Frustrated array of π junctions at offset charge 1/2 on the Shastry–Sutherland lattice: moment bootstrap

On the infinite Shastry–Sutherland lattice (a square lattice with orthogonal diagonals in every second square), each site has a phase θ and an integer charge n = −i∂/∂θ. A site has 4 square bonds and 1 diagonal bond. With ν = n − 1/2 and θ_ij = θ_i − θ_j,
H = ½ Σ ν_i² + ½ Σ_square cos θ_ij + ½ Σ_diagonal cos θ_ij.
Bound the ground-state energy per site, e.

Bounds and proved ranges are rounded outwards (lower ends down, upper ends up). Gaps come from the rounded bounds.

A first lower bound is an uncertainty relation. Let C + iS = −½ Σ_square exp i(θ − θ_j) − ½ exp i(θ − θ_diagonal) around a site, so that C² + S² ≤ 25/4. For A = ν − i(0.4)S, A†A ≥ 0 reads ν² ≥ 0.4C − 0.16S². A site's energy is at least ½ν² − ½C ≥ 0.08C² − 0.3C − 1/2, so e ≥ −25/32. Using instead ν² ≥ 1/4 and C ≤ 5/2 gives −9/8.

Trial states give the upper bounds −0.205 from a mean-field product with ⟨n⟩ = 0.50 and |⟨exp iθ⟩| = 0.77; −0.221 from a product of clusters of 4 sites.

The bootstrap works with the moments of a large periodic lattice's ground state, which stays a ground state when averaged over the space group, complex conjugation, the global phase and (θ, ν) → (−θ, −ν). Let 1 be a neighbour of site 0 across a square bond and 2 be a neighbour across a diagonal bond, with a prime for another such neighbour, and average over the choices. Products are Weyl-ordered. Then
e = ½⟨ν²⟩ + ⟨cos(θ₀ − θ₁)⟩ + ¼⟨cos(θ₀ − θ₂)⟩.
Minimizing this under constraints that the ground state obeys gives a lower bound. For any operators O, the matrix ⟨O†O′⟩ is positive (positivity), and ⟨[H, O]⟩ = 0 (stationarity). As no O can lower the energy, the matrix G(O, O′) = ½⟨O†[H, O′] + O′†[H, O]⟩ is positive too (stability). For example,
⟨[H, ν₀ exp i(θ₀ − θ₁)]⟩ = 1/4 + ¾⟨cos(θ₁ − θ₁′)⟩ + ¼⟨cos(θ₁ − θ₂)⟩ − ⟨ν₀ν₁ cos(θ₀ − θ₁)⟩ + ⟨ν₀² cos(θ₀ − θ₁)⟩ − ¼⟨cos(2θ₀ − 2θ₁)⟩ − ¾⟨cos(2θ₀ − θ₁ − θ₁′)⟩ − ¼⟨cos(2θ₀ − θ₁ − θ₂)⟩ = 0
⟨[H, ν₀ exp i(θ₀ − θ₂)]⟩ = 1/4 + ⟨cos(θ₁ − θ₂)⟩ − ⟨ν₀ν₂ cos(θ₀ − θ₂)⟩ + ⟨ν₀² cos(θ₀ − θ₂)⟩ − ¼⟨cos(2θ₀ − 2θ₂)⟩ − ⟨cos(2θ₀ − θ₁ − θ₂)⟩ = 0
G(ν, ν) = −⟨cos(θ₀ − θ₁)⟩ − ¼⟨cos(θ₀ − θ₂)⟩
G(exp(iθ), exp(iθ)) = 1/2
G(ν exp(iθ), ν exp(iθ)) = 1/8 + (3/2)⟨ν²⟩ − ⟨cos(θ₀ − θ₁)⟩ − ¼⟨cos(θ₀ − θ₂)⟩
G(exp(iθ), ν exp(iθ)) = 1/4 + ⟨ν²⟩

The first rung is positivity for the operators 1, ν₀, and ν_j and exp ±iθ_0j for the 5 neighbours j of site 0. Later rungs add stationarity and stability, which grow with the moments in use, and these groups of operators (not counting any that the first rung has):
phases (17 operators): exp iθ within two steps
far (45 operators): ν and exp iθ_ij on bonds with an end within one step
two-step (42 operators): exp iθ_ik for two-step paths ijk that contain site 0
doubles (70 operators): exp 2iθ_ij on bonds at site 0, and exp ±i(θ_ji + θ_jk) for paths ijk that contain site 0
kicks (32 operators): exp iθ_i times 1, ν_i, ν_j or exp iθ_ij on the same bonds
currents (20 operators): ν_i exp ±iθ_ij there
integers: ⟨O†N(N − 1)O′⟩ is positive for phase factors O, as N = n₀ or n₀ + n_j is a whole number
Each dual certificate is checked in interval arithmetic. Its residual is controlled by a priori bounds from ⟨ν²⟩ ≤ 2.8, which holds because e is at most the energy of n = 0.

Each row keeps the earlier constraints. Where there was a choice, the first column shows the gap that each candidate would leave, and the best was taken. Gaps to −0.221 are relative to the best trial state's gain over the state n = 0, which is 1/8 + 0.221 = 0.346.
gap if added | added | moments | largest matrix | e ≥ | gap | seconds (other candidates excluded)
– | first rung | 21 | 17 | −0.362 | 41% | 0.02
phases 41%, far 37%, two-step 31%, doubles 25%, kicks 25%, currents 25%, integers 41%, stationarity 41%, stability 41% | doubles | 478 | 87 | −0.308 | 25% | 0.3
phases 25%, far 21%, two-step 20%, kicks 23%, currents 18%, integers 25%, stationarity 25%, stability 25% | currents | 544 | 107 | −0.284 | 18% | 0.5
phases 18%, far 16%, two-step 15%, kicks 18%, integers 17%, stationarity 18%, stability 18% | two-step | 1001 | 149 | −0.272 | 15% | 2
phases 15%, far 14%, kicks 15%, integers 14%, stationarity 14%, stability 14% | integers | 1423 | 149 | −0.268 | 14% | 2
phases 14%, far 13%, kicks 14%, stationarity 13%, stability 14% | far | 1800 | 188 | −0.267 | 13% | 4
phases 13%, kicks 13%, stationarity 13%, stability 13% | stationarity | 1800 | 188 | −0.265 | 13% | 6
phases 13%, kicks 13%, stability 12% | stability | 2883 | 188 | −0.264 | 12% | 26
phases 12%, kicks 12% | phases | 2883 | 188 | −0.264 | 12% | 24
– | kicks | 2922 | 188 | −0.264 | 12% | 33
The last rung has 194 stationarity equations. Its gap is 16% without currents, 14% without doubles, 13% without two-step, 13% without far, 13% without integers, 13% without stationarity, 13% without stability and still 12% without phases or without kicks.

Some optimal moments of the first and last rungs follow. They are uncertified, and quantities at an optimum use their unrounded values. Extremizing a moment on the last rung, with the energy held below the best trial state's, proves a range for it. A dash marks a first-rung moment that isn't in e, or a range that wasn't calculated.
moment | first rung | last rung | proved range
⟨ν²⟩ | 0.25 | 0.41 | 0.32 to 0.57
⟨cos(θ₀ − θ₁)⟩ | −0.49 | −0.56 | −0.64 to −0.34
⟨cos(θ₀ − θ₂)⟩ | −0.01 | 0.37 | −0.20 to 0.58
⟨ν₀ν₁⟩ | – | −0.089 | –
⟨cos(2θ₀ − 2θ₁)⟩ | – | 0.098 | –
At the last optimum, G(exp(iθ), ν exp(iθ))² ≤ G(exp(iθ), exp(iθ)) G(ν exp(iθ), ν exp(iθ)) reads 0.665² ≤ 0.500 × 1.22. In all, −0.264 ≤ e ≤ −0.221. Fitted to the last rung's moments, the operator A ≈ ν₀ + 0.4i Σ_square sin θ_0j + 0.21i Σ_diagonal sin θ_0j + 0.066i Σ_square sin 2θ_0j + 0.0033i Σ_diagonal sin 2θ_0j has ⟨A†A⟩ = 0.023 before rounding, against 0.41 for its first term alone, so its square is a nearly tight constraint.

With doubles, currents, two-step, integers and far added, at other Josephson couplings:
factor | e ≥ | trial state's e | ⟨ν²⟩
1/4 | 0.044 | 0.064 | 0.249 to 0.346
1/2 | −0.050 | −0.015 | 0.24 to 0.47
2 | −0.777 | −0.722 | 0.38 to 1.00
4 | −1.944 | −1.874 | 0.64 to 1.46